Quantum free energy of a sextic double well at T = 1

With ħ and Boltzmann's constant 1, H = p²/2 + V on the whole line, and V = (1/2)x⁶ − 3x². Bound F = −T ln Z, where Z = tr e^(−H/T).

Bounds are rounded outwards (lower ones down, upper ones up), and the gaps between them come from the printed numbers, unless stated otherwise.

Take a Gaussian state centred at 0 with variances 3/7 in x and 5/4 in p. By Wick, ⟨x⁶⟩ = 405/343 and ⟨x²⟩ = 3/7, so ⟨H⟩ = 5/8 + 405/686 − 9/7 = −193/2744. The variances' product is (n + ½)² = 15/28, and that Bose occupation n gives the entropy S = (n + 1)ln(n + 1) − n ln n ≈ 0.5959. Any state has ⟨H⟩ − TS ≥ F (Gibbs–Bogoliubov), so F ≤ −0.6662.

Oscillator states |n⟩ of frequency 5/3 have ⟨H⟩ = (27/100)n³ + (81/200)n² − (32/75)n − 337/1200, whose lowest values are −0.281, −0.033, 2.646, 9.374, 21.773. By Peierls's inequality their Boltzmann factors sum to at most Z, so all those with n ≤ 39 together give F ≤ −0.8871.

From below, V = (3/8)x² − 27/8 + P with P = ((1/2)x² + 3/2)(x² − 3/2)² ≥ 0. Dropping P lowers every level, and leaves a harmonic well with floor −27/8 and ω² = 3/4. The floor plus T ln(2 sinh(ω/2T)), about −3.3750 − 0.1128, gives F ≥ −3.4878.

Golden–Thompson, tr e^(A+B) ≤ tr e^A e^B, puts F above its classical value: Z ≤ √(T/2π) ∫e^(−V/T). The first factor is 0.39894, and interval arithmetic puts the integral at most 19.984, so F ≥ −2.0760. Keeping ω²x²/2 with the kinetic energy, for ω = 1, Mehler's kernel gives Z ≤ √(ω/(2π sinh(ω/T))) ∫exp((κx² − V)/T) with κ = ω²/2 − Tω tanh(ω/2T) ≈ 0.03788. The first factor is 0.3680, and with κ unrounded the integral is at most 20.905, so F ≥ −2.0404.

Jensen's inequality for paths about their centroid (Feynman–Hibbs) smears V with variance 1/(12T) = 1/12 into (1/2)x⁶ + (5/8)x⁴ − (91/32)x² − 283/1152. The same formula then bounds Z from below, with an integral of at least 10.071, so F ≤ −1.3907. Binding paths to their centroid with frequency ω = 11/3 (Feynman–Kleinert) cuts the variance to v = (T/ω²)(u coth u − 1) ≈ 0.069138, where u = ω/2T, and adds T ln(sinh u/u) − ω²v/2 ≈ 0.0434. The potential is then about 0.5x⁶ + 0.5185x⁴ − 2.892x² − 0.1615. Unrounded, it gives an integral of at least 10.658, so F ≤ −1.4473.

Another split, picked for its gap in a larger basis, is V = (31/6)x² − 343/27 + P with P = ((1/2)x² + 7/3)(x² − 7/3)². Now keep P, and let Π project on the harmonic well's lowest states. The levels of ΠHΠ bound F from above. Replacing P by the smaller PΠ(ΠPΠ)⁻¹ΠP (Bazley–Fox) bounds it from below, and changes only finitely many harmonic levels, so the rest sum exactly. Gaps are relative to the estimated mean energy above V's minimum, Δ ≈ 2.15.
states | F ≥ | F ≤ | gap/Δ | time
2 | −5.042 | 0.008 | 235% | <0.01 s
4 | −1.796 | −1.170 | 29% | <0.01 s
6 | −1.538 | −1.459 | 3.7% | <0.01 s
8 | −1.515 | −1.480 | 1.6% | <0.01 s
12 | −1.5064 | −1.5044 | 0.093% | <0.01 s
16 | −1.50603 | −1.50588 | 0.0070% | <0.01 s
24 | −1.5059808 | −1.5059781 | 0.00013% | <0.01 s
32 | −1.5059803 | −1.5059801 | 9.3×10⁻⁶% | <0.01 s
With 12 states the first levels lie in [−0.959, −0.956], [−0.5446, −0.5436], [1.81, 1.83], [4.163, 4.174], [7.10, 7.22]. With the first split, 12 states would leave an unrounded gap of 16% of Δ. That split's harmonic bound beats the first row's lower bound.

These are the bounds on F over a range of temperatures, with each simple method's parameters chosen anew.
T | harmonic: F ≥ | classical: F ≥ | Mehler: F ≥ | 32 states | Gaussian: F ≤ | Peierls: F ≤ | Hibbs: F ≤ | Kleinert: F ≤
4 | −8.456 | −5.412 | −5.372 | [−5.218, −5.217] | −3.892 | −4.486 | −5.211 | −5.212
2 | −4.896 | −2.824 | −2.785 | [−2.500, −2.499] | −1.475 | −1.854 | −2.470 | −2.480
1 | −3.488 | −2.076 | −2.041 | [−1.506, −1.505] | −0.666 | −0.887 | −1.390 | −1.447
1/2 | −2.967 | −2.066 | −2.033 | [−1.141, −1.140] | −0.628 | −0.628 | −0.792 | −1.015
1/4 | −2.795 | −2.265 | −2.232 | [−1.002, −1.001] | −0.628 | −0.628 | −0.378 | −0.812